Anticommuting sets for a cluster–Ising model on an infinite decorated chain of three sites per cell

Each site has a spin ½ with Pauli matrices X, Y, Z, and a string is a product of these. H is the sum of h over all shifts of the site numbers by multiples of 3. Enclose the ground-state energy per cell, e₀, for
  (a) h = −Z₂X₄Z₅Z₈ − Z₁Z₃Z₄X₅Z₆Z₇Z₉ − Z₂Z₅X₆Z₈ + Y₁Y₂ + Y₁Y₅ + Y₂Y₃ + Y₂Y₄ + Y₂Y₆ + Y₃Y₅
  (b) h = −4Z₂X₄Z₅Z₈ − 3Z₁Z₃Z₄X₅Z₆Z₇Z₉ − 4Z₂Z₅X₆Z₈ − 3X₁X₂ − 3X₁X₅ − 3X₂X₃ − 4X₂X₄ − 4X₂X₆ − 3X₃X₅

Bounds are rounded outwards (lower ones down, upper ones up). Percentages come from the rounded numbers as printed.

(a) Giving each term its own lowest eigenvalue, e₀ ≥ −9. After averaging the state over shifts, a string and its shifts have the same mean. These terms anticommute:
  Z₂X₄Z₅Z₈ with Y₁Y₂, Y₁Y₅, Y₂Y₃, Y₂Y₆, Y₃Y₅, Y₅Y₆, Y₅Y₇, Y₅Y₉, Y₆Y₈, Y₇Y₈, Y₈Y₉, Y₈Y₁₀, Y₈Y₁₂
  Z₁Z₃Z₄X₅Z₆Z₇Z₉ with Y₁Y₂, Y₂Y₃, Y₂Y₄, Y₂Y₆, Y₄Y₈, Y₆Y₈, Y₇Y₈, Y₇Y₁₁, Y₈Y₉, Y₉Y₁₁
  Z₂Z₅X₆Z₈ with Y₁Y₂, Y₁Y₅, Y₂Y₃, Y₂Y₄, Y₃Y₅, Y₄Y₅, Y₄Y₈, Y₅Y₇, Y₅Y₉, Y₇Y₈, Y₈Y₉, Y₈Y₁₀, Y₈Y₁₂
  Y₁Y₅ with Z₅X₇Z₈Z₁₁, Z₅Z₈X₉Z₁₁
  Y₂Y₄ with Z₄Z₆Z₇X₈Z₉Z₁₀Z₁₂
  Y₂Y₆ with Z₄Z₆Z₇X₈Z₉Z₁₀Z₁₂
  Y₃Y₅ with Z₅X₇Z₈Z₁₁, Z₅Z₈X₉Z₁₁
A sum Σ aP of mutually anticommuting strings squares to Σ a², so it is at least −√(Σ a²). Splitting the terms into such groups,
  Y₁Y₅ − Z₂Z₅X₆Z₈ ≥ −√(1 + 1) = −√2
  Y₃Y₅ − Z₂X₄Z₅Z₈ ≥ −√(1 + 1) = −√2
  Y₂Y₆ − Z₁Z₃Z₄X₅Z₆Z₇Z₉ ≥ −√(1 + 1) = −√2
  Y₁Y₂ + Y₂Y₃ + Y₂Y₄ ≥ −3 (term by term)
and e₀ ≥ −3 − 3√2 ≥ −7.2427.

Putting a = ⟨P⟩ gives Σ⟨P⟩² ≤ 1 on any such set. These inequalities can be added with weights, even where the sets overlap. The weighted sets
  1 × {Z₂X₄Z₅Z₈, Y₁Y₅}
  1 × {Z₂X₄Z₅Z₈, Y₃Y₅}
  1 × {Z₂Z₅X₆Z₈, Y₁Y₂}
  1 × {Z₂Z₅X₆Z₈, Y₂Y₃}
  1 × {Z₁Z₃Z₄X₅Z₆Z₇Z₉, Y₂Y₄}
  1 × {Z₁Z₃Z₄X₅Z₆Z₇Z₉, Y₂Y₆}
add up to 2⟨Z₂X₄Z₅Z₈⟩² + 2⟨Z₁Z₃Z₄X₅Z₆Z₇Z₉⟩² + 2⟨Z₂Z₅X₆Z₈⟩² + ⟨Y₁Y₂⟩² + ⟨Y₁Y₅⟩² + ⟨Y₂Y₃⟩² + ⟨Y₂Y₄⟩² + ⟨Y₂Y₆⟩² + ⟨Y₃Y₅⟩² ≤ 6. By Cauchy–Schwarz, with each squared coupling divided by its coefficient in that sum,
  ⟨h⟩² ≤ 6·(1/2 + 1/2 + 1/2 + 1 + 1 + 1 + 1 + 1 + 1) = 45,
so e₀ ≥ −3√5 ≥ −6.7083.

For an upper bound, take the uniform mixture with Y₁Y₂ = Y₂Y₃ = Y₂Y₄ = −1, repeated every three sites. Only products of the fixed strings have nonzero means, so ⟨Z₂X₄Z₅Z₈⟩ = ⟨Z₁Z₃Z₄X₅Z₆Z₇Z₉⟩ = ⟨Z₂Z₅X₆Z₈⟩ = 0, ⟨Y₁Y₅⟩ = ⟨Y₂Y₆⟩ = ⟨Y₃Y₅⟩ = −1. This gives ⟨h⟩ = −1 − 1 − 1 − 1 − 1 − 1 = −6.

Hence −6.7083 ≤ e₀ ≤ −6, a gap of 12% of the trial energy's depth below the spectrum's mean (at 0). A ring of 12 sites gives −6.112 (uncertified).

(b) Term by term, e₀ ≥ −31. These terms anticommute:
  Z₂X₄Z₅Z₈ with X₁X₂, X₁X₅, X₂X₃, X₂X₄, X₂X₆, X₃X₅, X₄X₅, X₄X₈, X₅X₆, X₅X₇, X₅X₉, X₆X₈, X₇X₈, X₈X₉, X₈X₁₀, X₈X₁₂
  Z₁Z₃Z₄X₅Z₆Z₇Z₉ with X₁X₂, X₁X₅, X₂X₃, X₂X₄, X₂X₆, X₃X₅, X₄X₅, X₄X₈, X₅X₆, X₅X₇, X₅X₉, X₆X₈, X₇X₈, X₇X₁₁, X₈X₉, X₉X₁₁
  Z₂Z₅X₆Z₈ with X₁X₂, X₁X₅, X₂X₃, X₂X₄, X₂X₆, X₃X₅, X₄X₅, X₄X₈, X₅X₆, X₅X₇, X₅X₉, X₆X₈, X₇X₈, X₈X₉, X₈X₁₀, X₈X₁₂
  X₁X₅ with Z₅X₇Z₈Z₁₁, Z₅Z₈X₉Z₁₁
  X₂X₄ with Z₄Z₆Z₇X₈Z₉Z₁₀Z₁₂
  X₂X₆ with Z₄Z₆Z₇X₈Z₉Z₁₀Z₁₂
  X₃X₅ with Z₅X₇Z₈Z₁₁, Z₅Z₈X₉Z₁₁
Grouping the terms,
  −4X₂X₄ − 4Z₂X₄Z₅Z₈ ≥ −√(16 + 16) = −4√2
  −3X₃X₅ − 3Z₁Z₃Z₄X₅Z₆Z₇Z₉ ≥ −√(9 + 9) = −3√2
  −4X₂X₆ − 4Z₂Z₅X₆Z₈ ≥ −√(16 + 16) = −4√2
  −3X₁X₂ − 3X₂X₃ − 3X₁X₅ ≥ −9 (term by term)
and e₀ ≥ −9 − 11√2 ≥ −24.5564.

The weighted sets
  3 × {Z₂X₄Z₅Z₈, X₃X₅}
  4 × {Z₂X₄Z₅Z₈, X₂X₆}
  3 × {Z₂Z₅X₆Z₈, X₁X₂}
  4 × {Z₂Z₅X₆Z₈, X₂X₄}
  3 × {Z₁Z₃Z₄X₅Z₆Z₇Z₉, X₂X₃}
  3 × {Z₁Z₃Z₄X₅Z₆Z₇Z₉, X₁X₅}
add up to 7⟨Z₂X₄Z₅Z₈⟩² + 6⟨Z₁Z₃Z₄X₅Z₆Z₇Z₉⟩² + 7⟨Z₂Z₅X₆Z₈⟩² + 3⟨X₁X₂⟩² + 3⟨X₁X₅⟩² + 3⟨X₂X₃⟩² + 4⟨X₂X₄⟩² + 4⟨X₂X₆⟩² + 3⟨X₃X₅⟩² ≤ 20. By Cauchy–Schwarz,
  ⟨h⟩² ≤ 20·(16/7 + 9/6 + 16/7 + 9/3 + 9/3 + 9/3 + 16/4 + 16/4 + 9/3) = 3650/7,
so e₀ ≥ −22.8349.

For an upper bound, start from the uniform mixture with X₁X₂ = X₂X₄ = X₂X₆ = 1, repeated every three sites. With c = cos θ and s = sin θ, U = exp(iθG/2) has U†PU = cP + i·sPG if P anticommutes with G. Apply U, with all its repeats, for
  G = Z₂Y₅Z₈, c₁ = 40/41, s₁ = 9/41
Only products of the fixed strings have nonzero means in the starting state, so ⟨Z₂X₄Z₅Z₈⟩ = ⟨Z₂Z₅X₆Z₈⟩ = c₁²s₁ = 14400/68921, ⟨Z₁Z₃Z₄X₅Z₆Z₇Z₉⟩ = 0, ⟨X₁X₂⟩ = ⟨X₁X₅⟩ = ⟨X₂X₃⟩ = ⟨X₂X₄⟩ = ⟨X₂X₆⟩ = ⟨X₃X₅⟩ = c₁³ = 64000/68921. This gives ⟨h⟩ = −4·(14400/68921) − 4·(14400/68921) − 3·(64000/68921) − 3·(64000/68921) − 3·(64000/68921) − 4·(64000/68921) − 4·(64000/68921) − 3·(64000/68921) ≤ −20.2434.

Hence −22.8349 ≤ e₀ ≤ −20.2434, a gap of 13% of the trial energy's depth below the spectrum's mean (at 0). A ring of 12 sites gives −20.633.